Is there a gap in a weighted Motzkin chain?

Each site of an infinite chain has the states |0⟩, |u⟩, |d⟩, and H = Σhᵢ, where hᵢ acts on 2 consecutive sites as P₁ + P₂ + P₃ + P₄, with orthogonal projectors on
P₁: |0u⟩ − 3|u0⟩
P₂: 2|d0⟩ − 3|0d⟩
P₃: |00⟩ − 3|ud⟩
P₄: |du⟩
Bound Δ, the infimum of the positive spectrum over all finite defects and domain walls between zero-energy states.

All bounds are rounded outwards (lower ones down, upper ones up). The percentage width comes from the printed bounds, as does the percentage after “at least”, which is rounded down.

The moves conserve the count N(u) − N(d). Up to period 3, the repeating patterns on which no term acts are u and d.

Upper bounds. H maps a finite defect in such patterns only to other shapes and positions of it, and any positive level among these is at least Δ (z is the Bloch phase per step, tried at ±1). A search of hundreds of defects for low levels gave these examples:
- …uuu 0 uuu… only hops, in steps of 1. On it 10H = 10 − 3z − 3z⁻¹. At z = 1 this is 2/5.
- …ddd 0 ddd… only hops, in steps of 1. On it 13H = 13 − 6z − 6z⁻¹. At z = 1 this is 1/13.

On 3 sites, h₁+h₂ splits the strings on which it acts into connected classes:
000 0ud u0d ud0: [[26,−39,0,−39], [−39,130,−39,0], [0,−39,207,−60], [−39,0,−60,157]]/130, characteristic polynomial 13000x⁴ − 52000x³ + 65000x² − 26000x + 81, eigenvalues 0.00314, 0.921, 1.08, 2.00
00u 0u0 u00 uud udu: [[2,−3,0,0,−3], [−3,10,−3,0,0], [0,−3,10,−3,0], [0,0,−3,9,0], [−3,0,0,0,19]]/10, characteristic polynomial (x − 1)(10000x⁴ − 40000x³ + 49100x² − 18200x + 729), eigenvalues 0.0454, 0.577, 1, 1.42, …
00d 0d0 udd d00 dud: [[103,−60,−39,0,0], [−60,130,0,−60,0], [−39,0,117,0,0], [0,−60,0,53,−39], [0,0,0,−39,247]]/130, characteristic polynomial (x − 1)(16900x⁴ − 67600x³ + 80900x² − 26600x + 729), eigenvalues 0.0301, 0.478, 1, 1.52, …
0uu u0u uu0: [[1,−3,0], [−3,10,−3], [0,−3,9]]/10, eigenvalues 0, 7/10, 13/10
0du d0u du0: [[220,−60,0], [−60,53,−39], [0,−39,247]]/130, characteristic polynomial (x − 2)(130x² − 260x + 49), eigenvalues 0.211, 1.79, 2
0dd d0d dd0: [[9,−6,0], [−6,13,−6], [0,−6,4]]/13, eigenvalues 0, 7/13, 19/13
duu (and 1 more with this spectrum): 1

Lower bounds. Let εₘ be the least nonzero level of m consecutive terms with open ends. Terms more than 1 apart commute, so their products are ≥ 0, and ‖h‖ ≤ 1. Squaring the block and adding its translates, as Knabe did, then gives Δ ≥ (mεₘ − 1)/(m − 1), which no length below makes positive. More flexibly, a semidefinite program makes Σᵢⱼhᵢhⱼ/(m − |i − j|) − γΣhᵢ/m + Y⊗1 − 1⊗Y ≥ 0 on the block, where Y acts on the excited states of m − 1 terms, within each class of strings that they connect. Over all translates Y cancels and only distant products are missing, so H² ≥ γH and Δ ≥ γ.
m | largest matrix | εₘ ≥ | in the class of | unknowns in Y | γ | seconds
2 | 5 | 0.00313 | 000 | 4 | fails (≈ −0.93) | 0.03
3 | 12 | 0.0121 | 0000 | 54 | fails (≈ −0.015) | 0.04
4 | 30 | 0.0220 | 00000 | 371 | 0.0497 | 0.3
5 | 76 | 0.0280 | 00dddd | 2625 | 0.0769230 | 5
6 | 196 | 0.0275 | 00ddddd | – | not run | 0.2

What mattered at m = 4. Each version of that inequality is limited by a worst block state (uncertified), whose products at distance 0, 1, … add up to about the best γ, in units of its energy. With Y = 0 it has 2, 12, 48, 38% of its energy on successive terms, whereas Y forces equal shares.
version | % of its energy in the leading parts of h | products by distance | γ
Y = 0 | P₃: 49, P₄: 47, P₂: 4 | 1.000, −1.295, 0.0001, ≈0 | none
no products beyond distance 1 | P₄: 32, P₃: 28, P₂: 26, P₁: 14 | 1.000, −1.227 | none
full | P₄: 35, P₂: 28, P₃: 28, P₁: 9 | 1.0000, −1.1435, 0.1710, 0.0222 | 0.0497

So 0.0769230 ≤ Δ ≤ 1/13, a width of under 0.001% of the upper bound. The level ε₆ ≤ 0.0276, with <1, 1, 3, 12, 47, 37% of its energy on successive terms, lies at least 64% below Δ: the ends put it inside the bulk gap.